Replacing the long-range repulsion in a 10-dot piece of the triangular lattice by a short-range lower bound

The dots, with one orbital each, lie on a triangular grid:

 1   2   3   4   5
   6       7
     8   9
      10

The 13 nearest-neighbour bonds are 1–2–3–4–5, 8–9–10, 1–6, 2–6, 3–7, 4–7, 6–8, 7–9 and 8–10. The Hamiltonian is H = −t Σ hᵢⱼ + U Σ nᵢ↑nᵢ↓ + Σ Vᵢⱼnᵢnⱼ, where hᵢⱼ = Σσ (c†ᵢσ cⱼσ + h.c.) hops along a bond. Here t = 1 and U = 4, so energies are in units of t. The last sum has each pair of dots once. At r spacings apart, Vᵢⱼ is 1/r rounded to 0.01.

E₀ is the lowest energy of this finite extended Hubbard model with four electrons. How much of the repulsion can a short-range model keep, while staying below it as an operator?

Bounds are rounded outwards (lower ones down, upper ones up), and the uniform repulsion W is rounded down. Errors come from the printed numbers.

Up to one-body terms the repulsion is ½Σᵢⱼ Vᵢⱼnᵢnⱼ, with Vᵢᵢ = U. Some of its rows are:
dot 1: 4.00, 1.00, 0.50, 0.33, 0.25, 1.00, 0.38, 0.50, 0.38, 0.33
dot 2: 1.00, 4.00, 1.00, 0.50, 0.33, 1.00, 0.58, 0.58, 0.50, 0.38
dot 3: 0.50, 1.00, 4.00, 1.00, 0.50, 0.58, 1.00, 0.50, 0.58, 0.38
dot 4: 0.33, 0.50, 1.00, 4.00, 1.00, 0.38, 1.00, 0.38, 0.50, 0.33
dot 5: 0.25, 0.33, 0.50, 1.00, 4.00, 0.28, 0.58, 0.29, 0.38, 0.28
dot 6: 1.00, 1.00, 0.58, 0.38, 0.28, 4.00, 0.50, 1.00, 0.58, 0.50
dot 7: 0.38, 0.58, 1.00, 1.00, 0.58, 0.50, 4.00, 0.58, 1.00, 0.50
dot 8: 0.50, 0.58, 0.50, 0.38, 0.29, 1.00, 0.58, 4.00, 1.00, 1.00

Put xᵢ = nᵢ − ρᵢ, with ρ = (0.43, 0.41, 0.38, 0.52, 0.26, 0.39, 0.38, 0.39, 0.41, 0.43) rounded from the density of H's numerical ground state, so that Σxᵢ = 0; all eigenvalues below are on such neutral vectors. If V − W is positive semidefinite on them, dropping ½x·(V − W)x can only lower the energy. This is Onsager's argument, and it leaves the repulsion W and a one-body potential. The simpler model's ground state, tried in the full H, also gives an upper bound. A uniform on-site W can be as large as V's least eigenvalue, 2.659, whose charge pattern is (0.01, −0.43, 0.44, −0.07, 0.04, 0.40, −0.38, −0.40, 0.38, 0.003). With W = 2.65, the dropped term's mean in H's numerical ground state is spread over V's eigenvectors as follows.

eigenvalue v | ⟨x²⟩ along it | ½(v − 2.65)⟨x²⟩
2.659 | 0.3707 | 0.002
2.704 | 0.3933 | 0.011
2.751 | 0.3743 | 0.019
2.948 | 0.3690 | 0.055
3.169 | 0.3383 | 0.088
3.176 | 0.3275 | 0.086
3.697 | 0.2485 | 0.130
4.583 | 0.1168 | 0.113
4.885 | 0.1210 | 0.135

A small semidefinite program then chooses, for each of three ranges, a W that is positive semidefinite on neutral vectors and makes that mean nearly least, and V − W ⪰ 0 is checked exactly after rounding. The longest-ranged W is not shown. The table has each entry where some W isn't 0.

dot or pair | V | W on-site | W up to one bond
1 | 4.00 | 2.90 | 3.47
2 | 4.00 | 2.69 | 3.34
3 | 4.00 | 2.56 | 3.18
4 | 4.00 | 2.59 | 3.31
5 | 4.00 | 3.14 | 3.55
6 | 4.00 | 2.69 | 3.20
7 | 4.00 | 2.69 | 3.11
8 | 4.00 | 2.61 | 3.19
9 | 4.00 | 2.64 | 3.36
10 | 4.00 | 2.95 | 3.55
1–2 | 1.00 | 0 | 0.48
1–6 | 1.00 | 0 | 0.39
2–3 | 1.00 | 0 | 0.35
2–6 | 1.00 | 0 | 0.36
3–4 | 1.00 | 0 | 0.31
3–7 | 1.00 | 0 | 0.27
4–5 | 1.00 | 0 | 0.48
4–7 | 1.00 | 0 | 0.26
6–8 | 1.00 | 0 | 0.27
7–9 | 1.00 | 0 | 0.34
8–9 | 1.00 | 0 | 0.37
8–10 | 1.00 | 0 | 0.43
9–10 | 1.00 | 0 | 0.52

Each interacting model's energy is certified by Cholesky factorization in every spin sector, in about 0.6 s. The best determinant found, with Sᶻ = 1, gives −4.943, which is 0.256 above the last row's upper bound. Errors are measured from that bound, as shares of this correlation energy.

W | largest eigenvalue of V − W | dropped term's mean in H's state | Σ⟨nᵢ↑nᵢ↓⟩ in the simpler model | E₀ ≥ | E₀ ≤ | lower bound's error
none (Hartree) | 4.89 | 4.162 | 0.44 | −9.797 | −4.338 | 1796%
uniform on-site | 2.24 | 0.639 | 0.16 | −5.862 | −5.174 | 259%
on-site | 2.14 | 0.529 | 0.17 | −5.750 | −5.176 | 215%
up to one bond | 0.88 | 0.140 | 0.15 | −5.343 | −5.197 | 56%
up to two bonds | 0.21 | 0.052 | 0.15 | −5.252 | −5.199 | 21%
all of V | 0.00 | 0.000 | 0.15 | −5.200 | −5.199 | –

Cutting V off in the fluctuations x, while keeping the one-body potential, isn't safe. Taking U alone or U and the bonds' Vᵢⱼ as W leaves least eigenvalues of −1.34 and −1.35 in V − W, and gives energies of about −4.069 and −5.069, both above E₀.